10 repelling beads joined by 15 springs

Classical beads a to j move in three dimensions. Each of the springs ab, ai, aj, bc, bf, bh, cd, cf, cj, de, di, ef, fg, gh, gi has the energy r²/2, and each of the 45 pairs of beads adds 1/r, r being their distance. Springs can cross. Enclose the lowest energy E₀.

Bounds are rounded outwards (lower ones down, upper ones up), the best c down, and energies in other dimensions up. Gaps come from the printed bounds.

For any w > 0, 1/r ≥ m(w) − wr²/2 with m = (3/2)w^(1/3), and equality at w = 1/r³. Giving each pair a weight w leaves Σ m(w) plus a quadratic form in the positions, with the matrix Ω = L − L(w), where L is the springs' graph Laplacian and L(w) that of the weights. So Ω ⪰ 0 proves E₀ ≥ Σ m(w).

Equal weights. The degrees are 3, 4, 4, 3, 2, 4, 3, 2, 3, 2, and det(λ − L) = λ(λ − 2)(λ − 3)³(λ − 5)(λ² − 7λ + 7)². Its lowest nonzero root, 1.2087, must cover the eigenvalue 10w of L(w), so w = 0.1208 (rounded down) and E₀ ≥ 33.36.

Paths. There are 15, 24, 6 pairs at graph distances D = 1, 2, 3. Try w = c/D³. By Cauchy–Schwarz a pair's r² is at most D times the sum of r² along a shortest path, so it loads each spring there by c/D², shared equally among such paths. The loads, divided by c, are
ab ai cd di fg gi: 1 + 4/4 + 1/9 = 2.1111
bh cj ef: 1 + 3/4 + 2/9 = 1.9722
bc bf cf: 1 + 3/4 + 1/9 = 1.8611
aj de gh: 1 + 2/4 + 1/9 = 1.6111
Loads up to 1 keep Ω ⪰ 0, so c ≈ 0.4737. The unrounded c gives m ≈ 1.1693, 0.5846, 0.3898 and E₀ ≥ 33.90. Testing Ω directly allows c = 0.606, for 36.81.

Free weights. E is convex in the Gram matrix of the beads, so its minimum in 9 dimensions is easy to find, and its unrounded distances give the best w, here rounded down.
pairs | D | r | w | m
ab cd fg | 1 | 1.349 | 0.407 | 1.1116
ai di gi | 1 | 1.381 | 0.379 | 1.0855
aj de gh | 1 | 1.203 | 0.574 | 1.2466
bc bf cf | 1 | 1.249 | 0.513 | 1.2008
bh cj ef | 1 | 1.328 | 0.426 | 1.1287
ac bg df | 2 | 1.514 | 0.288 | 0.9906
ad ag dg | 2 | 2.101 | 0.107 | 0.7121
af bd cg | 2 | 2.156 | 0.0997 | 0.6955
ah dj eg | 2 | 2.259 | 0.0867 | 0.6639
be ch fj | 2 | 2.489 | 0.0648 | 0.6025
bi ci fi | 2 | 1.776 | 0.178 | 0.8438
bj ce fh | 2 | 1.855 | 0.156 | 0.8075
ei hi ij | 2 | 2.251 | 0.0877 | 0.6664
ae dh gj | 3 | 2.996 | 0.0371 | 0.5003
eh ej hj | 3 | 3.104 | 0.0334 | 0.4831
Ω has the diagonal 0.915, 1.355, 1.355, 0.915, 0.501, 1.355, 0.915, 0.501, 1.066, 0.501, and exact elimination finds only the positive pivots 0.915, 0.970, 1.17, 0.591, 0.245, 0.06, 0.09, 0.003, 0.002. So E₀ ≥ 38.216. Weights of 14 digits (<0.01 s) give 38.238485, and with the best of 150 descents in 3D,
38.238485 ≤ E₀ ≤ 38.238486.

Relative to the upper bound, the gap is 13% with equal weights, 11% with paths, 3.7% with the best c and under 0.0001% with free weights. The relaxed optimum spans 3 dimensions (numerically), with Σx² = 7.80, 7.80, 2.82 along its principal axes. The best energies found in 1D (53.0658) and in 2D (39.8363) obey the same bound.